H₄³⁺ as a T, lowest π state: a lower bound from the local energy, built term by term

An electron moves around these fixed nuclei, with positions (x, y, z) in bohr:
  1: charge 1 at (−1.75, 0, 0)
  2: charge 1 at (5.25, 0, 0)
  3: charge 1 at (−1.75, 7, 0)
  4: charge 1 at (−1.75, −7, 0)
E is the lowest level that is odd in z. In atomic units, without the constant repulsion between the nuclei, H = −∇²/2 + V, where V is the sum over the nuclei of −(charge)/(distance from the nucleus). The lowest such state is χ = z times a positive function, as it has no nodes beyond those that its symmetry forces. Since ∇²χ = 0, ∇²(χf) = χΔf, where Δf = ∇²f + 2∇χ·∇f/χ.
A variational calculation with many Gaussians gives E ≈ −0.5280 (computed). The task is to prove a lower bound without a basis set.

Terms that are alike share a coefficient, and are written as sums:
  Σ is over all the nuclei
  Σ_A is over nucleus 1
  Σ_B is over nucleus 2
  Σ_C is over nuclei 3 and 4
  Σ_K is over the pair (1, 2), 7.0 apart
  Σ_L is over the pairs (1, 3) and (1, 4), 7.0 apart
  Σ_M is over the pairs (2, 3) and (2, 4), 9.9 apart
  Σ_T is over the triples (1, 2, 3) and (1, 2, 4)
Inside a sum, a, b and d are the electron's distances from the first, second and third nucleus. So |∇a| = 1 and Δa = 4/a, and c = ∇a·∇b is the cosine of the angle between the directions to the two nuclei. Also r² = x² + y² + z².

The local energy of φ = χ exp(−S) is
  W = Hφ/φ = V + ΔS/2 − |∇S|²/2.
For any state ψ of this symmetry, integration by parts gives ⟨ψ|H − W|ψ⟩ = ∫|∇ψ − ψ∇φ/φ|²/2 ≥ 0, so E ≥ inf W (Barta's inequality). Here S must be finite inside the region. It may have cusps, but no kink across a surface, which would add a delta function to W. W is concave in the coefficients of S, so optimizing them is a convex problem with one constraint for each configuration, and only a few constraints are active. Adding a multiple of f to S changes W at the rate Δf/2 − ∇S·∇f. It can raise the best bound by at most its coefficient times the sum of these rates, weighted by the active constraints' Lagrange multipliers. Limits are for ε → 0⁺. Where W diverges, the constraint is that its leading coefficient is not negative, and the rates are those of that coefficient. The rates use the printed coefficients. Multipliers and optimized values are only computed. The multipliers add up to 1, apart from those where W diverges, and negligible ones are left out. “Proved” means that W ≥ the bound was verified for all configurations by interval arithmetic on boxes, with 1/r as a coordinate far away, and with each pole bounded through its coefficient. Proved bounds are rounded down, and the gaps and their percentages come from the bounds and E as printed.

Start with S = α Σ_A(a) + β Σ_B(a) + γ Σ_C(a), a product of orbitals on all the nuclei. W's poles at the nuclei must not be negative, so α ≥ 1/2, β ≥ 1/2 and γ ≥ 1/2. But far away all the ∇a are parallel, so |∇S|² tends to at least 4, and the best bound is only −2. S needs each cusp only near its own nucleus.

Each new term comes from a scan of simple ones, with additive constants sized from the variational calculation. Every candidate in turn is added, with all the coefficients roughly optimized, and one is picked by how close its bound comes to the computed E, with a penalty for a long formula. The other candidates shown are sampled afterwards, favouring those that gain, but leaving out any that beat it or nearly tie. Pairs of the candidates shown are tried too, though some may be skipped. A pair is kept only if it looks clearly better than those tried that include the term picked and have no tiny coefficient. The search also tries dropping a term that it added earlier, or changing any additive constant in it. These tries are reported only when they are adopted.

Round 1. About 230 candidates are tried for a term δf, including these:
  f = Σ_B(√(30 + a²)), Δf = Σ_B(5/√(30 + a²) − a²/((30 + a²)√(30 + a²))).
  f = ln(Σ_A(exp(−0.4a)) + Σ_B(exp(−0.4a)) + 0.5 Σ_C(exp(−0.4a))).
  f = Σ_K(ln(a + b)), Δf = Σ_K(4/(a(a + b)) + 4/(b(a + b)) − 2(1 + c)/(a + b)²).
  f = z²/(3 + r²), Δf = 6/(3 + r²) − 18z²/(3 + r²)² + 8r²z²/(3 + r²)³.
With all the coefficients optimized again:
  f | best δ | bound
  Σ_B(√(30 + a²)) | −0.24 | −1.567
  ln(Σ_A(exp(−0.4a)) + Σ_B(exp(−0.4a)) + 0.5 Σ_C(exp(−0.4a))) | −1.2 | −0.542
  Σ_K(ln(a + b)) | 6.6 | −1.372
  z²/(3 + r²) | no gain (meaning under about 1% of what is left to gain)
Keep ln(Σ_A(exp(−0.4a)) + Σ_B(exp(−0.4a)) + 0.5 Σ_C(exp(−0.4a))), so that S = α Σ_A(a) + β Σ_B(a) + γ Σ_C(a) + δ ln(Σ_A(exp(−0.4a)) + Σ_B(exp(−0.4a)) + 0.5 Σ_C(exp(−0.4a))).
With δ = −1.2, γ = 0.11, β = 0.089 and α = 0.077, E ≥ −0.5427 is proved, which leaves a gap of 0.015 to the computed E.
At the optimum, the active constraints are:
  (1) (−0.2, 0, 3.2), 3.6 from nucleus 1: multiplier 0.86
  (2) (−2.2, 8.6, 0), 1.7 from nucleus 3: multiplier 0.09
  (3) (−3.4, 0, 0), 1.7 from nucleus 1: multiplier 0.05
  (4) (ε − 1.75, 0, 0), on nucleus 1: εW → 2α − 0.713δ − 1 (to three digits), multiplier 0.0013

Round 2. About 220 candidates are tried for a term ηf, including these:
  f = Σ_A(√(30 + a²)), Δf = Σ_A(5/√(30 + a²) − a²/((30 + a²)√(30 + a²))).
  f = ln(Σ_A(exp(−0.5a)) + 2 Σ_B(exp(−0.5a)) + Σ_C(exp(−0.5a))).
  f = Σ_M((a − b)⁴), Δf = Σ_M(16(a − b)³/a − 16(a − b)³/b + 24(1 − c)(a − b)²).
  f = ln(Σ_A(exp(−0.6a)) + 2 Σ_B(exp(−0.6a)) + Σ_C(exp(−0.6a))).
With all the coefficients optimized again:
  f | rates at (1), (2), (3), (4) | weighted sum | best η | bound
  Σ_A(√(30 + a²)) | 0.068, −0.49, 0.24, 0 | 0.026 | 0.025 | −0.5417
  ln(Σ_A(exp(−0.5a)) + 2 Σ_B(exp(−0.5a)) + Σ_C(exp(−0.5a))) | 0.040, −0.15, −0.21, −0.89 | 0.0092 | 0.56 | −0.5375
  Σ_M((a − b)⁴) | 52, −3300, 26, 0 | −250 | −0.000021 | −0.5399
  ln(Σ_A(exp(−0.6a)) + 2 Σ_B(exp(−0.6a)) + Σ_C(exp(−0.6a))) | 0.053, −0.20, −0.28, −1.1 | 0.012 | 0.43 | −0.5373
Keep ln(Σ_A(exp(−0.6a)) + 2 Σ_B(exp(−0.6a)) + Σ_C(exp(−0.6a))), so that S = α Σ_A(a) + β Σ_B(a) + γ Σ_C(a) + δ ln(Σ_A(exp(−0.4a)) + Σ_B(exp(−0.4a)) + 0.5 Σ_C(exp(−0.4a))) + η ln(Σ_A(exp(−0.6a)) + 2 Σ_B(exp(−0.6a)) + Σ_C(exp(−0.6a))).
With η = 0.43, δ = −1.95, γ = 0.12, β = 0.06 and α = 0.049, E ≥ −0.5377 is proved, which leaves a gap of 0.0097.
At the optimum, the active constraints are:
  (1) (−0.9, 0, 2.87), 3.0 from nucleus 1: multiplier 0.76
  (2) (−0.9, 5.2, 3.3), 3.9 from nucleus 3: multiplier 0.13
  (3) (−1.9, 9.2, 0), 2.2 from nucleus 3: multiplier 0.08
  (4) (1.9, 0, 3.3), 4.7 from nucleus 2: multiplier 0.03

Round 3. About 220 candidates are tried for a term ζf, including these:
  f = Σ_T(abd/(a + b + d)³).
  f = z²/√(3 + r²), Δf = −9z²/((3 + r²)√(3 + r²)) + 3r²z²/((3 + r²)²√(3 + r²)) + 6/√(3 + r²).
  f = Σ_M((a − b)³), Δf = Σ_M(−12a²/b + 48a + 12b²/a − 48b − 12ac + 12bc).
  f = z²/(30 + r²)², Δf = 6/(30 + r²)² − 36z²/(30 + r²)³ + 24r²z²/(30 + r²)⁴.
  f = x/√(10 + r²), Δf = 3r²x/((10 + r²)²√(10 + r²)) − 7x/((10 + r²)√(10 + r²)).
With all the coefficients optimized again:
  f | rates at (1), (2), (3), (4) | weighted sum | best ζ | bound
  Σ_T(abd/(a + b + d)³) | −0.0018, −0.00036, −0.00027, −0.0014 | −0.0015 | −0.42 | −0.5370
  z²/√(3 + r²) | −0.44, −0.042, 0.31, −0.27 | −0.32 | −0.0072 | −0.5351
  Σ_M((a − b)³) | −9.2, 3.5, −150, −27 | −19 | no gain
  z²/(30 + r²)² | −0.0014, −0.0000032, 0.00021, −0.00092 | −0.0011 | −2.8 | −0.5344
  x/√(10 + r²) | 0.0071, −0.0043, −0.0019, −0.045 | 0.0033 | no gain
Keep z²/(30 + r²)², so that S = α Σ_A(a) + β Σ_B(a) + γ Σ_C(a) + δ ln(Σ_A(exp(−0.4a)) + Σ_B(exp(−0.4a)) + 0.5 Σ_C(exp(−0.4a))) + η ln(Σ_A(exp(−0.6a)) + 2 Σ_B(exp(−0.6a)) + Σ_C(exp(−0.6a))) + ζz²/(30 + r²)².
With ζ = −2.8, η = 0.35, δ = −1.84, γ = 0.12, β = 0.06 and α = 0.05, E ≥ −0.5346 is proved, which leaves a gap of 0.0066.
At the optimum, the active constraints are:
  (1) (−0.9, 0, 3.1), 3.2 from nucleus 1: multiplier 0.41
  (2) (−0.8, 4.9, 3.7), 4.4 from nucleus 3: multiplier 0.25
  (3) (1, 1.1, 0), 3.0 from nucleus 1: multiplier 0.17
  (4) (−4.1, 0, 0), 2.4 from nucleus 1: multiplier 0.1
  (5) (−2, 9.5, 0), 2.5 from nucleus 3: multiplier 0.07

Round 4. About 210 candidates are tried for a term κf, including these:
  f = ln(Σ(exp(−0.4a))), for which, with m for the sum, ∇m = Σ((−0.4 exp(−0.4a))∇a), Δm = Σ((0.16 − 1.6/a) exp(−0.4a)) and Δf = Δm/m − |∇m|²/m².
  f = Σ_K((a − b)³), Δf = Σ_K(−12a²/b + 48a + 12b²/a − 48b − 12ac + 12bc).
  f = ln(2 Σ_A(exp(−0.6a)) + Σ_B(exp(−0.6a)) + Σ_C(exp(−0.6a))).
  f = ln(Σ_A(exp(−0.6a)) + 0.5 Σ_B(exp(−0.6a)) + Σ_C(exp(−0.6a))).
  f = ln(Σ(1/(2 + a)⁴)), for which, with m for the sum, ∇m = Σ((−4/(2 + a)⁵)∇a), Δm = Σ(20/(2 + a)⁶ − 16/(a(2 + a)⁵)) and Δf = Δm/m − |∇m|²/m².
  f = Σ_L((a − b)²), Δf = Σ_L(20 − 8a/b − 8b/a − 4c).
  f = Σ_L(ln(a + b)), Δf = Σ_L(4/(a(a + b)) + 4/(b(a + b)) − 2(1 + c)/(a + b)²).
With all the coefficients optimized again:
  f | rates at (1), (2), (3), (4), (5) | weighted sum | best κ | bound
  ln(Σ(exp(−0.4a))) | 0.0161, 0.0372, −0.103, −0.0308, 0.0453 | −0.0015 | no gain
  Σ_K((a − b)³) | −17, −7.2, −17, 94, −4.0 | −2.5 | no gain
  ln(2 Σ_A(exp(−0.6a)) + Σ_B(exp(−0.6a)) + Σ_C(exp(−0.6a))) | −0.0023, 0.084, −0.15, −0.092, 0.051 | −0.011 | −0.0086 | −0.5343
  ln(Σ_A(exp(−0.6a)) + 0.5 Σ_B(exp(−0.6a)) + Σ_C(exp(−0.6a))) | 0.0081, 0.033, −0.14, −0.079, 0.046 | −0.017 | −0.0070 | −0.5343
  ln(Σ(1/(2 + a)⁴)) | 0.082, 0.074, −0.061, −0.020, 0.17 | 0.052 | 0.0090 | −0.5340
  Σ_L((a − b)²) | 1.8, −0.34, −1.9, 0.22, −9.4 | −0.31 | no gain
  Σ_L(ln(a + b)) | −0.011, −0.052, 0.085, 0.022, −0.13 | −0.010 | −0.13 | −0.5337
Keep Σ_L(ln(a + b)), so that S = α Σ_A(a) + β Σ_B(a) + γ Σ_C(a) + δ ln(Σ_A(exp(−0.4a)) + Σ_B(exp(−0.4a)) + 0.5 Σ_C(exp(−0.4a))) + η ln(Σ_A(exp(−0.6a)) + 2 Σ_B(exp(−0.6a)) + Σ_C(exp(−0.6a))) + ζz²/(30 + r²)² + κ Σ_L(ln(a + b)).
With κ = −0.13, ζ = −2, η = 0.33, δ = −1.84, γ = 0.12, β = 0.063 and α = 0.069, E ≥ −0.5339 is proved, which leaves a gap of 0.0059.
At the optimum, the active constraints are:
  (1) (−0.8, 0, 3.3), 3.4 from nucleus 1: multiplier 0.38
  (2) (−0.9, 4.7, 3.6), 4.4 from nucleus 3: multiplier 0.32
  (3) (0.2, 1.6, 0), 2.5 from nucleus 1: multiplier 0.2
  (4) (−2.1, 9.8, 0), 2.8 from nucleus 3: multiplier 0.08
  (5) (−2.7, 0, 0), 0.95 from nucleus 1: multiplier 0.02

Round 5. About 210 candidates are tried for a term νf, including these:
  f = Σ_K(ln(30 + ab)), Δf = Σ_K(4a/(b(30 + ab)) + 4b/(a(30 + ab)) + 2c/(30 + ab) − a²/(30 + ab)² − b²/(30 + ab)² − 2abc/(30 + ab)²).
  f = Σ_M(ab/(1 + a + b)), Δf = Σ_M(4a/(b(1 + a + b)) + 4b/(a(1 + a + b)) + 2c/(1 + a + b) − 2a(3 + c)/(1 + a + b)² − 2b(3 + c)/(1 + a + b)² + 4ab(1 + c)/(1 + a + b)³).
  f = ln(2 Σ_A(exp(−0.25a)) + Σ_B(exp(−0.25a)) + Σ_C(exp(−0.25a))).
  f = Σ_M(a/(a + b)), Δf = Σ_M(4/(a(a + b)) − 2(3 + c)/(a + b)² − 4a/(b(a + b)²) + 4a(1 + c)/(a + b)³).
  f = Σ_K(ln(10 + ab)), Δf = Σ_K(4a/(b(10 + ab)) + 4b/(a(10 + ab)) + 2c/(10 + ab) − a²/(10 + ab)² − b²/(10 + ab)² − 2abc/(10 + ab)²).
  f = Σ_M(ln(30 + ab)), Δf = Σ_M(4a/(b(30 + ab)) + 4b/(a(30 + ab)) + 2c/(30 + ab) − a²/(30 + ab)² − b²/(30 + ab)² − 2abc/(30 + ab)²).
  f = Σ_M(ln(30 + (a − b)²)), Δf = Σ_M(8(a − b)/(a(30 + (a − b)²)) − 8(a − b)/(b(30 + (a − b)²)) + 4(1 − c)/(30 + (a − b)²) + 8(a − b)²(c − 1)/(30 + (a − b)²)²).
With all the coefficients optimized again:
  f | rates at (1), (2), (3), (4), (5) | weighted sum | best ν | bound
  Σ_K(ln(30 + ab)) | −0.0063, −0.040, 0.065, −0.097, 0.30 | −0.0040 | −0.049 | −0.5336
  Σ_M(ab/(1 + a + b)) | −0.048, −0.090, 0.34, −0.48, −0.11 | −0.020 | −0.042 | −0.5331
  ln(2 Σ_A(exp(−0.25a)) + Σ_B(exp(−0.25a)) + Σ_C(exp(−0.25a))) | 0.011, 0.032, −0.085, 0.080, −0.28 | −0.0018 | −0.71 | −0.5328
  Σ_M(a/(a + b)) | 0.00033, −0.012, 0.024, 0.0047, −0.037 | 0.00072 | no gain
  Σ_K(ln(10 + ab)) | −0.022, −0.058, 0.11, −0.11, 0.58 | −0.0021 | no gain
  Σ_M(ln(30 + ab)) | −0.0114, −0.0333, 0.124, −0.154, −0.0387 | −0.0033 | −0.12 | −0.5334
  Σ_M(ln(30 + (a − b)²)) | 0.11, −0.064, 0.024, −0.095, 0.041 | 0.019 | 0.011 | −0.5336
Keep ln(2 Σ_A(exp(−0.25a)) + Σ_B(exp(−0.25a)) + Σ_C(exp(−0.25a))), so that S = α Σ_A(a) + β Σ_B(a) + γ Σ_C(a) + δ ln(Σ_A(exp(−0.4a)) + Σ_B(exp(−0.4a)) + 0.5 Σ_C(exp(−0.4a))) + η ln(Σ_A(exp(−0.6a)) + 2 Σ_B(exp(−0.6a)) + Σ_C(exp(−0.6a))) + ζz²/(30 + r²)² + κ Σ_L(ln(a + b)) + ν ln(2 Σ_A(exp(−0.25a)) + Σ_B(exp(−0.25a)) + Σ_C(exp(−0.25a))).
With ν = −0.7, κ = −0.18, ζ = −2.2, η = 0.33, δ = −1.54, γ = 0.102, β = 0.057 and α = 0.062, E ≥ −0.533 is proved, which leaves a gap of 0.0050.
At the optimum, the active constraints are:
  (1) (−1.52, 0, 3.15), 3.2 from nucleus 1: multiplier 0.31
  (2) (1.9, 0, 4.2), 5.4 from nucleus 2: multiplier 0.22
  (3) (0, 1.9, 0), 2.6 from nucleus 1: multiplier 0.17
  (4) (−1, 4.6, 2.7), 3.7 from nucleus 3: multiplier 0.13
  (5) (−3.9, 0, 0), 2.2 from nucleus 1: multiplier 0.09
  (6) (8.1, 0, 0), 2.9 from nucleus 2: multiplier 0.08

Round 6. About 200 candidates are tried for a term τf, including these:
  f = ln(Σ(1/(10 + a))), for which, with m for the sum, ∇m = Σ((−1/(10 + a)²)∇a), Δm = Σ(2/(10 + a)³ − 4/(a(10 + a)²)) and Δf = Δm/m − |∇m|²/m².
  f = Σ_K((a − b)²), Δf = Σ_K(20 − 8a/b − 8b/a − 4c).
  f = Σ_L(1/(a + b)), Δf = Σ_L(−4/(a(a + b)²) − 4/(b(a + b)²) + 4(1 + c)/(a + b)³).
  f = Σ_B(√(30 + a²)).
  f = Σ_M(ln(a² + b²)), Δf = Σ_M(20/(a² + b²) − 4a²/(a² + b²)² − 4b²/(a² + b²)² − 8abc/(a² + b²)²).
With all the coefficients optimized again:
  f | rates at (1), (2), (3), (4), (5), (6) | weighted sum | best τ | bound
  ln(Σ(1/(10 + a))) | 0.0030, 0.0085, −0.021, −0.0016, −0.0012, 0.023 | 0.00075 | 2.4 | −0.5318
  Σ_K((a − b)²) | 0.46, 1.6, 3.0, 1.1, −10, −7.0 | −0.31 | −0.00036 | −0.5328
  Σ_L(1/(a + b)) | 0.00370, 0.00506, −0.0135, 0.000158, −0.00163, 0.00551 | 0.00028 | 0.50 | −0.5328
  Σ_B(√(30 + a²)) | −0.034, 0.049, 0.34, −0.038, −0.37, −0.00095 | 0.020 | 0.050 | −0.5322
  Σ_M(ln(a² + b²)) | −0.0189, −0.0380, 0.229, −0.00474, −0.110, −0.183 | −0.00045 | no gain
Keep ln(Σ(1/(10 + a))), so that S = α Σ_A(a) + β Σ_B(a) + γ Σ_C(a) + δ ln(Σ_A(exp(−0.4a)) + Σ_B(exp(−0.4a)) + 0.5 Σ_C(exp(−0.4a))) + η ln(Σ_A(exp(−0.6a)) + 2 Σ_B(exp(−0.6a)) + Σ_C(exp(−0.6a))) + ζz²/(30 + r²)² + κ Σ_L(ln(a + b)) + ν ln(2 Σ_A(exp(−0.25a)) + Σ_B(exp(−0.25a)) + Σ_C(exp(−0.25a))) + τ ln(Σ(1/(10 + a))).
With τ = 2.4, ν = −1.3, κ = −0.09, ζ = −1.4, η = 0.27, δ = −1.263, γ = 0.111, β = 0.081 and α = 0.0574, E ≥ −0.5319 is proved, which leaves a gap of 0.0039.

In all, S = 0.0574 Σ_A(a) + 0.081 Σ_B(a) + 0.111 Σ_C(a) − 1.263 ln(Σ_A(exp(−0.4a)) + Σ_B(exp(−0.4a)) + 0.5 Σ_C(exp(−0.4a))) + 0.27 ln(Σ_A(exp(−0.6a)) + 2 Σ_B(exp(−0.6a)) + Σ_C(exp(−0.6a))) − 1.4z²/(30 + r²)² − 0.09 Σ_L(ln(a + b)) − 1.3 ln(2 Σ_A(exp(−0.25a)) + Σ_B(exp(−0.25a)) + Σ_C(exp(−0.25a))) + 2.4 ln(Σ(1/(10 + a)))
gives E ≥ −0.5319. The gap is 0.74% of the binding energy, −E.